Ground state of 10 particles with the inverse-cube repulsion 1/r³ on an oblate spheroid

10 identical classical particles lie on the spheroid ρ² + (z/0.25)² = 1 (ρ is the distance from the z axis). Each of the 45 pairs adds v = 1/r³, with r the straight-line distance. Enclose the lowest energy E₀ over all configurations.

Bounds, including the cost of any other n, are rounded outwards (lower ones down, upper ones up). Gaps come from the printed bounds.

The tangent in r² at r = 1.49 gives v ≥ 0.75575 − 0.20425r² (rounded outwards). All points lie in a ball of squared radius 1, so Σ_pairs r² ≤ 100, and E₀ ≥ 13.5. A regular 10-gon at ρ = 1 has the distances 0.618, 1.176, 1.618, 1.902, 2. Unrounded, they give v = 4.24, 0.616, 0.236, 0.145, 0.125, so E₀ ≤ 53.0.

The best of 600 numerical descents (point group C2h), with its particles grouped by place on the meridian, and with distances and energies from the unrounded positions:
particles | ρ | z | azimuths φ (°) | nearest r | Σv within
1 | 0.252 | 0.242 | 203 | 0.699 | 0
8 | 1 | −0.01 to 0.01 | 0 46 91 135 180 226 271 315 | 0.75 to 0.76 | 22.4741
1 | 0.252 | −0.242 | 23 | 0.699 | 0
Pairs between rows add 8.2812 (1 with 2), 2.9274 (1 with 3), 8.2812 (2 with 3). The total, verified and rounded up, gives E₀ ≤ 41.964.

Let K(x, x′) = Σ_m K_m(s, s′) cos m(φ − φ′), s being the place on the meridian. If each K_m is a positive semidefinite form in a few functions of s, then Σ_ij K, with i = j included, is a sum of squares. Subtracting it and sharing the one-body terms among the pairs gives E₀ ≥ 45 min [v − 2K(x, x′) + W(x) + W(x′)] with W = −K(x, x)/9. With functions adapted to the trial configuration above, a semidefinite program picks K at sampled positions, and the minimum is then bounded rigorously on small cells that cover all positions. Its dual, the relaxed optimum, is a pair distribution that no configuration need have. The table gives its (uncertified) particle count and mean z in zones cut midway between the rows above, omitting zones with under 0.01 and merging neighbours whose means nearly coincide. Gaps are relative to 10a|v′(a)| = 70.0, with a = 0.754 the median nearest distance.
functions for m = 0, 1, … | relaxed optimum | lower bound | gap | seconds
3 1 1 | 10 at ≈0 | 22.7 | 28% | 4.3
4 2 1 1 1 | 0.41 at 0.25, 8.98 at ≈0, 0.61 at −0.25 | 37.20 | 6.8% | 4.3
6 3 3 2 1 1 1 | 0.91 at 0.24, 8.18 at ≈0, 0.91 at −0.24 | 41.393 | 0.82% | 6.0
8 5 5 3 3 3 1 1 1 1 | 0.99 at 0.24, 8.02 at ≈0, 0.99 at −0.24 | 41.864 | 0.14% | 6.7
10 8 7 7 5 5 3 3 3 2 1 1 1 | 1 at 0.24, 8 at ≈0, 1 at −0.24 | 41.894 | 0.10% | 8.8

A harmonic costs nothing on a thin ring where its own sum vanishes. On the trial's largest row, the unrounded angles give Σ_ij cos m(φ − φ′) = 0, 0.01, 0, 0.0009, 0, 0.06, 0, 63.79, 0, 0.16, 0, 0.01 for m = 1 to 12. Most of the best kernel's gap of 0.070 is lost in passing from sampled positions to whole cells.

The number n of particles with |z| < 0.25 cos(7π/32) ≈ 0.193 is 8 in the trial and 8 in the best kernel's relaxed optimum. Once n is fixed, pairs with two, one or no particles there can have separate minima. For n = 8 a new kernel gives 28 × 0.888643 + 16 × 1.002289 + 1 × 1.012794 ≥ 41.931. One more kernel is made for n = 0 to 7 together and one for n = 9 to 10 together (22 s in all), and each n takes the best bound from any kernel, the earlier ones included:
n | E, at least
0 to 5 | 51.968
6 | 48.770
7 | 45.258
8 | 41.931
9 | 43.447
10 | 49.712
Every ground state thus has n = 8, and any other n costs at least 1.4 more. In all, 41.931 ≤ E₀ ≤ 41.964, a gap of 0.047% against the tangent's 41%.